Weighted clusters for the spin-1/2 Heisenberg model on the honeycomb lattice with centred hexagons, J = (1, 0.5)

Spins 1/2 sit on the infinite honeycomb lattice with centred hexagons. Its 2D cell has three sites (A1, A2, B), and A2(0,1) is A2 shifted by (0,1) cells. Each cell's nine bonds form two symmetry classes:
class 1, J₁ = 1: A1–A2, A1–A2(0,1), A1–A2(−1,1) (making a connected net)
class 2, J₂ = 0.5: A1–B, A1–B(−1,0), A1–B(−1,1), A2–B, A2–B(−1,0), A2–B(0,−1) (spokes, making a connected net)
H = Σ J Sᵢ·Sⱼ counts each bond once, with ħ = 1. Bound the ground-state energy per site, e.

Bounds are rounded outwards (lower ones down, upper ones up). Unless stated otherwise, gaps and percentages come from the printed numbers.

Let c₁, c₂ be the means of ⟨S·S⟩ over each class. Then e = c₁ + c₂. Adding angular momenta shows 3c₁ ≥ −5/4 on a three-arm star (A1, A2, A2(0,1), A2(−1,1)) and c₁ + 2c₂ ≥ −3/4 on a triangle (A1, A2, B). Multiplying by 1/6 and 0.5 and summing gives e ≥ −0.5834.

Any state bounds e from above. These repeat a unit along the given cell vectors, perhaps with commuting or disjoint gates on top, so that interval arithmetic can evaluate them on the infinite lattice.
optimized unit | repeated by | e ≤
three unentangled spins | (1,0) (0,1) | −0.2812
three spins with 9 commuting gates exp(−iθSᶻSᶻ), one a bond, in local axes | (1,0) (0,1) | −0.3802
one 15-site cluster | (2,−3) (1,1) | −0.3694
one 15-site cluster joined by three 4-site and one 3-site gate | (2,−3) (1,1) | −0.3941

For Anderson's cluster bound, spread one cell's total couplings, 3 for c₁ and 3 for c₂, over the matching terms in a cluster, to make an operator W. Averaged over its symmetry copies, ⟨W⟩ = 3e in the ground state, so e ≥ λ/3 for its lowest eigenvalue λ. The weights can be tuned, and other terms added with weights that cancel over equivalent places, since neither changes that average. These are six of 50 clusters tried with tuned weights, each the best trade-off of bound and simplicity in its size range, except V, picked as a weaker contrast:
I, A1 with four of its six neighbours: A1, A2, B(−1,1), A2(0,1), A2(−1,1)
II, A1 with its six neighbours: A1, A2, A2(0,1), A2(−1,1), B, B(−1,0), B(−1,1)
III, a class-2 bond with seven of its eight neighbours and two further sites: A1, B, A2(−1,1), A2, A2(0,1), B(−1,0), B(−1,1), A1(1,0), A1(1,−1), A1(0,1), A1(0,−1)
IV, A1 with its six neighbours and six further sites: A1, A2, A2(0,1), A2(−1,1), B, B(−1,0), B(−1,1), A1(1,0), A1(−1,0), A1(0,1), A1(0,−1), A1(1,−1), A1(−1,1)
V, B with its six neighbours and six further sites: B, A1, A2, A1(1,0), A2(1,0), A2(0,1), A1(1,−1), B(1,0), B(−1,0), B(0,1), B(0,−1), B(1,−1), B(−1,1)
VI, A1 with its six neighbours and seven further sites: A1, A2, B(−1,1), B, B(−1,0), A2(0,1), A2(−1,1), B(0,−1), A1(0,−1), A1(1,−1), A1(0,1), A1(−1,1), A1(1,0), A1(−1,0)

The table has certified lower bounds on e, with the number of free weights in brackets. The gap is from a row's best bound to the best trial state's energy, relative to that energy's magnitude, 0.3941.
cluster | sites | bonds by class | equal weights | tuned weights | added pair terms | added four-site terms | gap | seconds
I | 5 | 3+3 | −0.6667 | −0.5096 (2) | −0.5003 (3) | −0.4937 (4) | 25% | <0.1
II | 7 | 3+9 | −0.6028 | −0.4618 (1) | none free | none free | 17% | <0.1
III | 11 | 7+13 | −0.5311 | −0.4470 (9) | −0.4379 (21) | not run | 11% | 0.7
IV | 13 | 9+15 | −0.5403 | −0.4387 (3) | −0.4351 (7) | −0.4299 (67) | 9.1% | 18
V | 13 | 6+18 | −0.4835 | −0.4793 (1) | −0.4791 (2) | −0.4759 (10) | 21% | 1
VI | 14 | 9+18 | −0.5464 | −0.4362 (13) | −0.4303 (39) | not run | 9.2% | 9
On IV, tuned weights close 69% of the gap from −0.5403, added pair terms 2.5% and added four-site terms 3.6%. The 11 sites of III beat the 13 of V by 0.038.

Number the sites of VI from 1 to 14. Each row's terms share its weight evenly.
for | terms | equal weight | mean in a ground state of that W | tuned weight
c₁ | 1–2 | 1/3 | −0.246 | 0.72
c₁ | 1–6, 1–7 | 2/3 | −0.292 | 1.16
c₁ | 2–9, 2–10 | 2/3 | −0.458 | 0.52
c₁ | 6–11, 7–12 | 2/3 | −0.473 | 0.3
c₁ | 6–13, 7–14 | 2/3 | −0.402 | 0.3
c₂ | 1–3 | 1/6 | −0.296 | 0.34
c₂ | 1–4, 1–5 | 1/3 | −0.287 | 0.72
c₂ | 2–4, 2–5 | 1/3 | 0.116 | 0.53
c₂ | 2–8 | 1/6 | 0.231 | 0.18
c₂ | 3–6, 3–7 | 1/3 | 0.186 | 0.41
c₂ | 3–11, 3–12 | 1/3 | −0.411 | 0.1
c₂ | 4–6, 5–7 | 1/3 | 0.208 | 0.41
c₂ | 4–10, 5–9 | 1/3 | −0.231 | 0.1
c₂ | 4–13, 5–14 | 1/3 | −0.518 | 0.11
c₂ | 8–9, 8–10 | 1/3 | −0.451 | 0.1
Equal weights let c₂ be −0.518 on 4–13 but 0.231 on the equivalent 2–8. Tuning gives these two terms the weights 0.055 and 0.18, and both means become −0.111 in a mixture of the tuned W's lowest states. For total Sᶻ = 1, 2, 3, 4, 5, W's lowest levels are −1.3089, −1.3089, −1.3089, −1.2620, −0.8388, and no other sector goes below the least of them. With these rounded weights, interval Cholesky factorization proves W ≥ −1.3090, so e ≥ −0.4364. The table's −0.4362 comes from a separate certificate, with the weights tuned to seven decimals.

That optimum still tells apart operators that the lattice makes equivalent. Added terms equalize the sets (a), (b) and (c) in turn, each the best of up to four tried, using 14 of the 26 further free weights.
set | added terms | mean just before its turn | weight
(a) | S·S on 1–9, 1–10 | 0.180 | −0.112
(a) | S·S on 1–11, 1–12 | 0.175 | −0.276
(a) | S·S on 1–13, 1–14 | 0.173 | −0.093
(a) | S·S on 2–6, 2–7 | 0.179 | 0.128
(a) | S·S on 6–7 | 0.187 | 0.082
(a) | S·S on 9–10 | 0.242 | 0.105
(a) | S·S on 9–14, 10–13 | 0.209 | 0.041
(a) | S·S on 11–12 | 0.215 | 0.025
(a) | S·S on 11–13, 12–14 | 0.240 | 0.1
(b) | S·S on 3–9, 3–10 | −0.083 | −0.031
(b) | S·S on 4–12, 5–11 | −0.104 | −0.033
(b) | S·S on 4–14, 5–13 | −0.090 | −0.008
(b) | S·S on 6–8, 7–8 | −0.055 | 0.053
(b) | S·S on 8–13, 8–14 | −0.075 | 0.019
(c) | S·S on 2–13, 2–14 | −0.129 | 0.079
(c) | S·S on 6–10, 7–9 | −0.145 | −0.035
(c) | S·S on 6–12, 7–11 | −0.143 | −0.044
The 15 earlier weights are now 0.828, 1.193, 0.6, 0.174, 0.205, 0.357, 0.822, 0.607, 0.218, 0.333, 0.04, 0.329, 0.077, 0.071, 0.146. With this rounding, W ≥ −1.2938, so e ≥ −0.4313, a gain of 0.0051. With unrounded weights, the three steps bring 87%, 9% and 4% of the gain. The table's −0.4303 comes from a separate certificate, with all 39 free weights tuned to seven decimals.

The best lower bound is the table's entry for IV with added four-site terms, whose certificate isn't printed. So −0.4299 ≤ e ≤ −0.3941, which is 0.1129 to 0.1487 below the unentangled state's −0.2812. Diagonalizing 18 sites with periods (2,−2) (1,2) gives an uncertified −0.4168.
uncertified mean | optimum of cluster IV | best trial state | difference × coefficient in e
c₁ | −0.3203 | −0.3122 | 0.0081
c₂ | −0.1096 | −0.0819 | 0.0277
The last column adds up to 0.0358, which is cluster IV's gap.

Retuning cluster IV, without added terms, at other values of J₂ gives these bounds, beside its uncertified means:
J₂ | e ≥ | c₁ | c₂
−0.1 | −0.3888 | −0.39 | 0.01
0.1 | −0.3890 | −0.39 | −0.02
0.3 | −0.4041 | −0.37 | −0.06
0.7 | −0.4944 | −0.27 | −0.16
0.9 | −0.5675 | −0.21 | −0.20
1.3 | −0.7475 | −0.10 | −0.25
Used as a trial state at another J₂, the original ground state has energy e + (2c₂)(J₂ − 0.5), which can't be below that row's bound. Since e ≤ −0.3941, J₂ = 0.9 gives c₂ ≥ (−0.5675 + 0.3941)/0.8 ≥ −0.217 and J₂ = 0.1 gives c₂ ≤ (−0.3890 + 0.3941)/(−0.8) ≤ −0.006.